Exactly solvable pieces for the SU(3) Heisenberg model on the square-octagon lattice, J = (1, 3/4)

SU(3) spins, each with three colours, sit on the infinite square-octagon lattice (4.8²). Its 2D cell has four sites (A1 to A4), and A4(0,−1) is A4 shifted by (0,−1) cells. Each cell's six bonds form two symmetry classes:
class 1, J₁ = 1: A1–A2, A1–A3, A2–A4, A3–A4 (making squares)
class 2, J₂ = 3/4: A1–A4(0,−1), A2–A3(1,0) (making dimers)
H = Σ J Pᵢⱼ counts each bond once, and Pᵢⱼ swaps two sites' colours. Bound the ground-state energy per site, e.

Decimal bounds are rounded outwards (lower ones down, upper ones up). Gaps and percentages come from the printed numbers.

Let pₖ be the mean of ⟨P⟩ over class k. The classes have 1 and 1/2 bonds per site, so e = p₁ + (3/8)p₂. An operator inequality on a small piece, averaged over its symmetry copies, constrains p₁ and p₂ in any state. Minimizing e under such constraints gives a lower bound. A piece's sites are numbered as listed. The sum C of all swaps within a set equals Σ (column − row) over the boxes of its Young diagram, which has at most three rows, and subsets' diagrams combine by the Littlewood–Richardson rule. Diagrams are given by row lengths, in the order of the C terms.

Single bonds allow −1 ≤ p₁, p₂ ≤ 1, so e ≥ −11/8, with the optimum p = (−1, −1).

Stars.
(a) On the three-arm star {A1, A2, A3, A4(0,−1)}, P₁₂+P₁₃+P₁₄ = C(1…4) − C(2…4) has minimum −2, at [2,1,1] [2,1] (C = −2, 0), and next −1, at [3,1] [3] (C = 2, 3). Its bonds 1–2, 1–3 (class 1) and 1–4 (class 2) give 2p₁ + p₂ ≥ −2, which the last optimum's −3 violates.
By p₁ ≥ −1 and (a), e = (1/4)p₁ + (3/8)(2p₁ + p₂) ≥ −1/4 − 3/4 = −1, now at p = (−1, 0).

Complete multipartite pieces.
(b) On the square {A1, A4, A2, A3} (opposite corners first), P₁₃+P₁₄+P₂₃+P₂₄ = C(1…4) − C(3,4) − C(1,2) has minimum −2, at [2,1,1] [2] [1,1] (C = −2, 1, −1) and [2,2] [2] [2] (C = 0, 1, 1), up to swapping like groups of sites, and next 0, for example at [2,1,1] [1,1] [1,1] (C = −2, −1, −1). Its four bonds of class 1 give 4p₁ ≥ −2, which the last optimum's −4 violates.
By (a) and (b), e = (3/8)(2p₁ + p₂) + (1/16)(4p₁) ≥ −3/4 − 1/8 = −7/8, now at p = (−1/2, −1).

Trial states give upper bounds.
A group of n sites, antisymmetrized in n colours, has P = −1 inside. Between groups of n and m sites with s colours in common, ⟨P⟩ = s/(nm).
Colour {A1, A2} with 1,2 and {A3, A4} with 1,3, and repeat in every cell. Then p₁ = (2 × (−1) + 2 × 1/4)/4 = −3/8 and p₂ = 1/4, so e ≤ −9/32 = −0.28125.
Colour {A1, A3(0,−1), A4(0,−1)} with 1,2,3, {A2, A3, A4} with 1,2,3, {A1(0,1), A2(0,1), A3(0,1)} with 1,2,3 and {A4(0,1), A1(0,2), A2(0,2)} with 1,2,3, and repeat by (1,1) and (1,−2). Then p₁ = (6 × (−1) + 6 × 1/3)/12 = −1/3 and p₂ = (2 × (−1) + 4 × 1/3)/6 = −1/9, so e ≤ −3/8 = −0.375.
Random colours have e = 11/24, and the second state gains 5/6 on that.

Each row keeps the pieces above it, except in the last column. Gaps run from the exact fractions above to the −3/8 of the second state, relative to that gain.
pieces added | inequalities kept for these pieces (the strongest for each left side) | e ≥ | gap | e ≥ from these and single bonds
single bonds | 4 | −1.3750 | 120% | −1.3750
stars | 3 | −1.0000 | 75% | −1.0000
complete multipartite pieces | 1 | −0.8750 | 60% | −0.8750
The last column also rests on:
  for complete multipartite pieces, e = (3/8)p₂ + (1/4)(4p₁) ≥ −3/8 − 1/2 = −7/8
Of the inequalities kept in all rows together, two aren't printed above, as no bound in the table needs them.

So −0.8750 ≤ e ≤ −0.3750. The second state leaves slack 11/9 in (a) and 2/3 in (b). Multiplied by 3/8 and 1/16, that is 92% and 8% of the gap of 1/2. With e ≤ −3/8, the inequalities above force −0.500 ≤ p₁ ≤ 0.000; p₂ ≤ 0.334.

With unweighted pieces alone, the bound depends on the number of colours as follows:
colours | inequalities that decide | e ≥
2 | 2p₁ ≥ −1 (two-arm star); 2p₁ + p₂ ≥ −1 (three-arm star) | −1/2
3 | 2p₁ + p₂ ≥ −2 (three-arm star); 4p₁ ≥ −2 (square) | −7/8
4, 5, 6 or 8 | p₁ ≥ −1 (bond); p₂ ≥ −1 (bond) | −11/8